Weighted cluster bounds for the Hubbard model on a chain with four-rings and five sites per cell at n = 1

Spin-½ electrons move on an infinite one-dimensional lattice with sites A, B, C, D and E in each cell. Each cell's bonds, with the far end's cell offset in brackets, are of four types:
  α: A–B, A–C
  β: B–D, B–E, C–D, C–E
  γ: A–A(1)
  δ: B–C(1)
Coordination numbers are 4 for A, B and C, and 2 for D and E.

  H = −Σ_bonds t T_ij + Σ_sites (U/2) q_i²,

with T_ij = Σ_σ (c†_iσ c_jσ + h.c.) and q_i = n_i − 1. Here t = 1 and U = 16. There is n = 1 electron per site, and e is the ground-state energy per site. How well do clusters of 2 to 8 sites, and stars, bound e from below?

Bounds are rounded outwards (lower ones down, upper ones up), and levels are rounded down unless marked “about”. Unless stated otherwise, gaps and percentages come from the printed numbers.

Single bonds. Sharing each site's terms equally among its bonds writes H as a sum of two-site operators h.
  α, 2 per cell (1 = A, 2 = B): h = −T_12 + 2(q_1² + q_2²). With N = 0 to 4 electrons the lowest levels are 4, 1, 2 − 2√2 ≥ −0.8285, 1 and 4.
  β, 4 per cell (1 = B, 2 = D): h = −T_12 + 2 q_1² + 4 q_2². The levels are 6, 3 − √2 ≥ 1.5857, 3 − √13 ≥ −0.6056, 3 − √2 ≥ 1.5857 and 6.
  γ, 1 per cell (1 = A, 2 = A): the same h as α.
  δ, 1 per cell (1 = B, 2 = C): the same h as α.
The minima add, so e ≥ [2 × (−0.8285) + 4 × (−0.6056) − 0.8285 − 0.8285]/5 ≥ −1.1473.

Stars. Give each site its own terms and half of each of its bonds. Its neighbours then enter through a single orbital 2, with hopping ½√(Σt²).
  A: Σt² = 4 × 1², so h = −T_12 + 8 q_1², with lowest levels 8, 4 − √17 ≥ −0.1232, 4 − 2√5 ≥ −0.4722, 4 − √17 ≥ −0.1232 and 8 for N = 0 to 4.
  B and C: Σt² = 4 × 1², so h = −T_12 + 8 q_1², with lowest levels 8, 4 − √17 ≥ −0.1232, 4 − 2√5 ≥ −0.4722, 4 − √17 ≥ −0.1232 and 8 for N = 0 to 4.
  D and E: Σt² = 2 × 1², so h = −√0.5 T_12 + 8 q_1², with lowest levels 8, 4 − 0.5√66 ≥ −0.0621, 4 − 3√2 ≥ −0.2427, 4 − 0.5√66 ≥ −0.0621 and 8 for N = 0 to 4.
So e ≥ [−0.4722 + 2 × (−0.4722) + 2 × (−0.2427)]/5 = −0.3804.

Upper bounds come from trial states. Uncorrelated sites, filled at random so as to minimize just the on-site terms, have energy 0. A Hartree–Fock state in a doubled cell (local spins up to 0.49, hardly any net spin) gives e ≤ −0.1965. Matrix-product states of bond dimension 16, 40 and 100 give e ≤ −0.2245, −0.2332 and −0.2354. A gap is the distance from a lower bound to −0.2354, relative to the energy 0.2354 gained over the uncorrelated sites.

Anderson's clusters. Averaging a ground state over the lattice's symmetries keeps its energy and gives equivalent terms equal means. The equivalent sites are B ~ C and D ~ E. So if a cluster operator h has the same total coefficient, for each type of term, as one cell of H, then 5e = ⟨h⟩, which is at least the lowest level λ of h over all sectors of particle number and Sᶻ. Particle–hole symmetry makes a chemical potential unnecessary. A cluster's means refer to the lowest state of h, or to a mixture if there are several. Several clusters (I, II, …) may share h, and then their λ add. In equal sharing, each of them counts once for every symmetric copy that it has per cell. The table gives the lower bound on e when each total is shared equally, and when the shares are optimized. Sites are named by position, so B1 is site B of cell 1.
row | sites | shape | bonds | largest sector | equal weights | optimized | gap | seconds
(a) | A0 B0 D0; A0 B0 C1; A0 B0 A1 | path; path; path | 1α 1β; 1α 1δ; 1α 1γ | 9 | −0.8647 | −0.7176 | 205% | 0.2
(b) | A0 B0 D0; B0 D0 C1; A0 B0 A1 | path; path; path | 1α 1β; 1β 1δ; 1α 1γ | 9 | −0.7453 | −0.6038 | 156% | 0.1
(c) | A0 B0 A1 C1; B0 C0 D0 E0 | 4-ring; 4-ring | 2α 1γ 1δ; 4β | 36 | −0.4519 | −0.4429 | 88% | <0.1
(d) | A0 B0 D0 C1; A0 B0 C0 A1 | star; star | 1α 1β 1δ; 2α 1γ | 36 | −0.7642 | −0.5281 | 124% | 0.1
(e) | A0 B0 D0 A1 C1 | 4-ring, one dangling site | 2α 1β 1γ 1δ | 100 | −0.6353 | −0.5260 | 123% | <0.1
(f) | A0 B0 C0 D0 A1 C1 | two 4-rings | 3α 2β 1γ 1δ | 400 | −0.4076 | −0.3662 | 56% | 0.3
(g) | A0 B0 D0 E0 A1 C1 | 4-ring, two dangling sites | 2α 2β 1γ 1δ | 400 | −0.4435 | −0.3588 | 52% | 0.3
(h) | A0 B0 C0 D0 E0 A1 C1 | four 4-rings | 3α 4β 1γ 1δ | 1225 | −0.3379 | −0.2987 | 27% | 1
(i) | A0 B0 C0 D0 E0 A1 C1 D1 | four 4-rings, one dangling site | 3α 5β 1γ 1δ | 4900 | −0.3434 | −0.2987 | 27% | 11
(j) | A0 B0 A1 B1 C1 D1 E1 C2 | four 4-rings, one dangling site | 3α 4β 1γ 2δ | 4900 | −0.3423 | −0.2918 | 24% | 9
With equal weights (d), (e), (i) and (j) each lose to some smaller cluster. Optimized, (h) with 7 sites beats every equal-weight row. At equal size, optimized (g) beats (f) despite having fewer bonds.

Number the sites as listed, from 1. Row (a) has bonds α 12, β 23 in I, α 12, δ 23 in II and α 12, γ 13 in III. Its optimized weights round to
  h on I = −1.13 T_12 − 4 T_23 − 0.02 q_1² + 9.71 q_2² + 16 q_3².
  h on II = −0.39 T_12 − T_23 − 0.01 q_1² + 4.82 q_2² + 1.48 q_3².
  h on III = −0.48 T_12 − T_13 + 6.42 q_1² + 1.61 q_3² − 0.01 q_2².
With 0, 1, 2, … electrons the lowest levels are about 25.69, 7.73, −2.430, −2.429, −2.430, 7.73, 25.69 on I; 6.29, 1.17, −0.634, −0.630, −0.634, 1.17, 6.29 on II; 8.02, 1.37, −0.529, −0.529, −0.529, 1.37, 8.02 on III. The proved minima give e ≥ [−2.4297 − 0.6340 − 0.5286]/5 ≥ −0.7185. A separate certificate, not shown, has less rounded coefficients, and its own minima over all particle numbers give −0.7176.

Row (f) has bonds α 12 13 56, β 24 34, γ 15, δ 26. Its optimized weights round to
  h = −1.41 T_12 − 0.5 T_13 − 0.09 T_56 − 2.52 T_24 − 1.48 T_34 − T_15 − T_26 + 7.19 q_1² + 0.81 q_5² + 14.84 q_2² + 1.27 q_3² − 0.11 q_6² + 16 q_4².
The levels are about 40.00, 21.82, 7.86, 0.63, −0.86, −1.826, −1.831, −1.826, −0.86, 0.63, 7.86, 21.82, 40.00. The proved minimum gives e ≥ −1.8308/5 ≥ −0.3662.

Row (g) has bonds α 12 56, β 23 24, γ 15, δ 26. Its optimized weights round to
  h = −1.7 T_12 − 0.3 T_56 − 4(T_23 + T_24)/2 − T_15 − T_26 + 5.17 q_1² + 2.83 q_5² + 16.05 q_2² − 0.05 q_6² + 16(q_3² + q_4²)/2.
The levels are about 40.00, 22.78, 13.80, 6.51, 1.10, −1.796, −1.794, −1.796, 1.10, 6.51, 13.80, 22.78, 40.00. The proved minimum gives e ≥ −1.7962/5 ≥ −0.3593. A separate certificate with less rounded coefficients gives −0.3588.

Row (h) has bonds α 12 13 67, β 24 25 34 35, γ 16, δ 27. In its certificate, h is the sum over rows of the coefficient times the average of the operators.
operators | equal share | mean at equal shares (uncertified) | optimized coefficient, rounded
T_ij on α bonds, total −2:
  T_12 | 1/3 | 0.20 | −1.41
  T_13 | 1/3 | 0.22 | −0.46
  T_67 | 1/3 | 0.24 | −0.13
T_ij on β bonds, total −4:
  T_24, T_25 | 1/2 | 0.33 | −2.89
  T_34, T_35 | 1/2 | 0.40 | −1.11
q_i² on A, total 8:
  q_1² | 1/2 | 0.06 | 6.76
  q_6² | 1/2 | 0.06 | 1.24
q_i² on B and C, total 16:
  q_2² | 1/3 | 0.05 | 15.32
  q_3² | 1/3 | 0.04 | 0.73
  q_7² | 1/3 | 0.03 | −0.05
The terms that leave no choice add −T_16 − T_27 + 16(q_4² + q_5²)/2.
The levels are about 40.00, 23.88, 15.16, 7.59, 0.85, −0.67, −1.494, −1.493, −1.494, −0.67, 0.85, 7.59, 15.16, 23.88, 40.00. The proved minimum gives e ≥ −1.4941/5 ≥ −0.2989. A separate certificate with less rounded coefficients gives −0.2987. Equal weights let ⟨T_34⟩ exceed ⟨T_24⟩ by 0.07, and the optimum brings both to about 0.33.

Reweighting (h) gains 0.0392, or 38% of its gap at equal weights. By the unrounded bounds of separate runs, reweighting only q_i² gives 18% of that gain and only T_ij gives 3%.

The gap 0.0633 of (h) splits among the terms of H by the difference of their uncertified means:
term | coefficient per site | mean in the bound | in the best trial state | part of the gap
T_ij on α bonds | −0.4 | 0.2221 | 0.2563 | −0.014
T_ij on β bonds | −0.8 | 0.3268 | 0.3128 | 0.011
T_ij on γ bonds | −0.2 | 0.8384 | 0.2784 | 0.112
T_ij on δ bonds | −0.2 | 0.3182 | 0.2331 | 0.017
q_i² on A | 1.6 | 0.0624 | 0.0324 | −0.048
q_i² on B and C | 3.2 | 0.0364 | 0.0334 | −0.010
q_i² on D and E | 3.2 | 0.0208 | 0.0191 | −0.005

Result: −0.2918 ≤ e ≤ −0.2354, a gap of 24%. The lower bound comes from row (j), by a separate certificate that is not shown. The best mean-field energy found, −0.1965, is too high by 0.0389 to 0.0953.